Weighted Anderson clusters for a spin-(½, 1, ½, ½) Heisenberg strip with four sites, one square and two pentagons per cell

Each cell n ∈ ℤ has spins aₙ, bₙ, cₙ and dₙ of lengths ½, 1, ½ and ½ (ħ = 1), and

H = Σₙ [aₙ·bₙ + 1.5 (aₙ·cₙ + cₙ·aₙ₊₁ + bₙ·aₙ₊₁ + dₙ·bₙ₊₁) + aₙ·dₙ].

Bound the ground-state energy per cell, e, by sharing each coupling among its copies in a finite cluster, equally and then optimally.

Gaps come from the printed, rounded bounds.

If the translates of K add up to H, then e is at least K's lowest level. All bounds are verified and rounded outwards. On the consecutive sites a₁, b₁, c₁, d₁, a₂, b₂ (written a₁…b₂), equal shares give

K = (1/2) (a₁·b₁ + a₂·b₂) + (3/2) (a₁·c₁ + c₁·a₂ + b₁·a₂ + d₁·b₂) + a₁·d₁.

The sectors of K begin at −4.475 for total spin 0 (6 multiplets), −4.621 for 1 (13), −3.311 for 2 (11), −0.606 for 3 (5) and 3 for 4 (1). So e ≥ −4.621.

The lowest multiplet has ⟨a₁·b₁⟩ = −0.55 and ⟨a₂·b₂⟩ = −0.23. To first order, moving part of a positive coupling to a copy with a higher mean raises the level. Optimizing and rounding gives

K = 0.25 a₁·b₁ + 0.75 a₂·b₂ + 1.5 a₁·c₁ + 1.5 c₁·a₂ + a₁·d₁ + 1.5 b₁·a₂ + 1.5 d₁·b₂.

The sectors of K begin at −4.259 for total spin 0, −4.5705 for 1, −3.452 for 2, −0.797 for 3 and 3 for 4. So e ≥ −4.571. This cluster's −4.569 in the table below uses the shares before rounding.

Matrix-product states of bond dimension χ give e ≤ −3.150 (χ = 2), −3.834 (χ = 4), −3.863 (χ = 8), −3.870 (χ = 16) and −3.871 (χ = 32 to 48). For 11 of the 22 clusters tried, picked by their results, the table has the lower bound with equal shares, that level's total spin, and the bound with optimized shares. A gap is the distance to −3.871 as a fraction of |e| ≈ 3.871.

cluster | spins | states | equal shares | total spin | gap | optimized | gap | time
a₁…b₂ | 6 | 144 | −4.621 | 1 | 19% | −4.569 | 18% | 0.02 s
c₁…a₃ | 7 | 192 | −4.761 | 1 | 23% | −4.759 | 23% | 0.03 s
a₁…c₂ | 7 | 288 | −4.343 | 3/2 | 12% | −4.086 | 5.6% | 0.04 s
b₁…d₂ | 7 | 288 | −4.318 | 5/2 | 12% | −4.318 | 12% | 0.01 s
d₁…b₃ | 7 | 288 | −4.582 | ½ | 18% | −4.525 | 17% | 0.05 s
d₁…c₃ | 8 | 576 | −4.252 | 1 | 9.8% | −4.031 | 4.1% | 0.07 s
d₁…d₃ | 9 | 1152 | −4.281 | 3/2 | 11% | −4.024 | 4.0% | 0.1 s
d₁…a₄ | 10 | 2304 | −4.354 | 1 | 12% | −4.017 | 3.8% | 0.3 s
b₁…c₃ | 10 | 3456 | −4.011 | 5/2 | 3.6% | −3.999 | 3.3% | 0.2 s
a₁…c₃ | 11 | 6912 | −4.147 | 2 | 7.1% | −3.956 | 2.2% | 0.5 s
d₁…c₄ | 12 | 13824 | −4.104 | 3/2 | 6.0% | −3.924 | 1.4% | 0.9 s

So −3.924 ≤ e ≤ −3.871. The lower bound comes from the row d₁…c₄, by a separate certificate that is not printed. The cluster c₁…a₃, which cuts a₁·c₁, a₁·d₁, b₁·a₂ on the left and a₃·b₃, a₃·c₃, a₃·d₃, d₂·b₃ on the right, leaves an optimized gap of 0.888, which is 4.1 times the 0.215 of a₁…c₂, which cuts c₀·a₁, b₀·a₁, d₀·b₁ on the left and c₂·a₃, a₂·d₂, b₂·a₃ on the right. On d₁…a₄ optimizing gains 0.337. With the rest kept equal, reweighting aₙ·bₙ and aₙ·dₙ alone recovers 23% of the unrounded gain; aₙ·cₙ, cₙ·aₙ₊₁, bₙ·aₙ₊₁ and dₙ·bₙ₊₁ alone, 57% (separate gains need not add up).

On d₁…c₄, the rounded shares below, listed from left to right, prove e ≥ −3.929. This cluster's −3.924 in the table above uses the shares before rounding. At the optimum, some state of the lowest level gives all copies of a term one mean. The means are uncertified.

term | copies' means at equal shares | new shares | common mean at the optimum | trial state
aₙ·bₙ | −0.63, −0.21, −0.37 | 0.07, 0.55, 0.38 | −0.394 | −0.422
aₙ·cₙ | −0.54, −0.20, −0.29 | 0.11, 0.85, 0.54 | −0.335 | −0.342
cₙ·aₙ₊₁ | −0.37, −0.38 | 0.81, 0.69 | −0.342 | −0.341
aₙ·dₙ | −0.08, −0.08 | 0.45, 0.55 | −0.081 | 0.009
bₙ·aₙ₊₁ | −0.76, −0.72 | 0.82, 0.68 | −0.674 | −0.655
dₙ·bₙ₊₁ | −0.96, −0.94, −0.98 | 0.42, 0.83, 0.25 | −0.948 | −0.968

Periodic rings have the uncertified energies per cell −3.8035 for 2 cells (above [−3.924, −3.871]) and −3.8460 for 3 (above).

With coupling J on aₙ·cₙ, cₙ·aₙ₊₁, bₙ·aₙ₊₁ and dₙ·bₙ₊₁, the cluster a₁…b₂ has these rounded best shares. The upper bounds use χ ≤ 16.

J | equal-share bound | shares of aₙ·bₙ | e ≥ | e ≤
0.375 | −1.722 | 0.45, 0.55 | −1.718 | −1.555
0.75 | −2.589 | 0.3, 0.7 | −2.556 | −2.206
2.25 | −6.723 | 0, 1 | −6.658 | −5.621
3 | −8.844 | 0, 1 | −8.763 | −7.392